The order of the low levels of NHe⁷⁺ at R = 0.6 bohr

Two electrons move in the continuum around fixed nuclei: N and He are a distance R apart, where R = 0.6. In atomic units Ĥ = h₁ + h₂ + 1/r₁₂, with h = −∇²/2 − 7/r_N − 2/r_He. Energies omit the nuclear repulsion, 14/0.6 ≈ 23.333. The point group is C∞v, of whose rotations about the z axis only multiples of 45° are used to sort the states. Levels are numbered 1¹Σ⁺, 2¹Σ⁺, … in each sector. How much of their order can be proved?

Bounds are rounded outwards (lower ones down, upper ones up). Gaps come from the printed numbers.

The states of h below −3.4 are counted by the eigenvalues above 1 of its Birman–Schwinger kernel. Expanding that in 1300 Sturmians, with a bound on the rest, shows that eigenvalue number 15 is at most 0.898, so there are only 14: 6×σ + 3×π + δ. Gaussian orbitals |i⟩ approximate those, and 6×σ + 3×π + δ more allow for correlation. Bounds on their residuals prove h ≥ Σ eᵢ|i⟩⟨i| − 3.4(1 − P), where P projects on all 28. These are the main ones used below, with their radius about the centre of charge, their mean inverse distance from each kind of centre (which shows where they sit) and their e:

orbital | √⟨r²⟩ | ⟨1/r_N⟩ | ⟨1/r_He⟩ | e
1σ | 0.277 | 6.98 | 1.70 | −27.869
2σ | 0.618 | 2.01 | 3.01 | −11.075
1π | 0.708 | 1.89 | 1.38 | −8.721
3σ | 0.887 | 1.86 | 0.98 | −8.019
4σ | 1.1 | 1.15 | 1.30 | −4.889
5σ | 1.5 | 0.93 | 1.12 | −4.670
2π | 1.2 | 1.01 | 1.05 | −4.566

Without repulsion a configuration has its bare energy, the sum of its e. A state with an electron outside P is only known to lie above −27.869 − 3.4 = −31.269, a ceiling on every bound from these orbitals. Bazley's projection restores part of the repulsion: by Cauchy–Schwarz, 1/r₁₂ is at least the operator that is (Q r₁₂ Q)⁻¹ on a set Q of configurations and 0 elsewhere, so that replacement lowers every level. Here Q holds all 784 products, and the true Ĥ in the same space gives upper bounds (11 s). Each gap is relative to the level's distance below the one-electron ion at −27.866.

level | leading configuration (uncertified) | its bare energy | lower | upper | gap
1¹Σ⁺ | (1σ)² over 99% | −27.869 − 27.869 = −55.738 | −51.821 | −51.517 | 1.3%
1³Σ⁺ | 1σ 2σ over 99% | −27.869 − 11.075 = −38.944 | −37.335 | −37.315 | 0.21%
2¹Σ⁺ | 1σ 2σ 98% | −27.869 − 11.075 = −38.944 | −37.071 | −36.992 | 0.87%
1³Π | 1σ 1π 99% | −27.869 − 8.721 = −36.590 | −34.981 | −34.958 | 0.32%
1¹Π | 1σ 1π 97% | −27.869 − 8.721 = −36.590 | −34.806 | −34.746 | 0.87%
2³Σ⁺ | 1σ 3σ 98% | −27.869 − 8.019 = −35.888 | −34.483 | −34.467 | 0.24%
3¹Σ⁺ | 1σ 3σ 97% | −27.869 − 8.019 = −35.888 | −34.282 | −34.223 | 0.93%
3³Σ⁺ | 1σ 5σ 53% | −27.869 − 4.670 = −32.539 | −31.771 | −31.733 | 0.98%
4¹Σ⁺ | 1σ 4σ 87% | −27.869 − 4.889 = −32.758 | −31.706 | −31.633 | 1.9%
4³Σ⁺ | 1σ 4σ 53% | −27.869 − 4.889 = −32.758 | −31.698 | −31.644 | 1.4%
5¹Σ⁺ | 1σ 5σ 87% | −27.869 − 4.670 = −32.539 | −31.682 | −31.627 | 1.5%
2³Π | 1σ 2π over 99% | −27.869 − 4.566 = −32.435 | −31.515 | −31.458 | 1.6%
2¹Π | 1σ 2π 99% | −27.869 − 4.566 = −32.435 | −31.501 | −31.436 | 1.8%

The same calculation puts every other level at −31.291 or above, so exactly 5·1 + 2·2 + 4·3 + 2·6 = 33 states lie lower, counting each level's spin and spatial degeneracy. The proved order is 1¹Σ⁺ < 1³Σ⁺ < 2¹Σ⁺ < 1³Π < 1¹Π < 2³Σ⁺ < 3¹Σ⁺ < 3³Σ⁺ < {4¹Σ⁺, 4³Σ⁺, 5¹Σ⁺} < {2³Π, 2¹Π}, with overlapping enclosures in braces. Repulsion puts 3³Σ⁺ below 4³Σ⁺, although 1σ 5σ starts 0.219 above 1σ 4σ.

Separate Temple–Lehmann bounds with correlated Gaussians narrow 1¹Σ⁺ to [−51.5271431, −51.5271075], 1³Σ⁺ to [−37.317606, −37.317168] and 1³Π to [−34.96453, −34.96086].

Where one configuration makes up at least half of both a triplet and a singlet of the same symmetry, the best of these enclosures test Hund's rule. The means are those of the pure configuration in each spin:

configuration | levels | ⟨r₁₂⟩ | ⟨1/r₁₂⟩ | singlet − triplet | lower level
1σ 2σ | 1³Σ⁺, 2¹Σ⁺ | 0.702, 0.659 | 1.66, 2.03 | [0.246168, 0.325606] | triplet
1σ 1π | 1³Π, 1¹Π | 0.711, 0.667 | 1.69, 1.97 | [0.15486, 0.21853] | triplet
1σ 3σ | 2³Σ⁺, 3¹Σ⁺ | 0.813, 0.792 | 1.46, 1.77 | [0.185, 0.260] | triplet
1σ 5σ | 3³Σ⁺, 5¹Σ⁺ | 1.44, 1.43 | 0.853, 0.919 | [0.051, 0.144] | triplet
1σ 4σ | 4³Σ⁺, 4¹Σ⁺ | 1.12, 1.12 | 1.09, 1.16 | [−0.062, 0.065] | undecided
1σ 2π | 2³Π, 2¹Π | 1.21, 1.21 | 0.987, 1.01 | [−0.043, 0.079] | undecided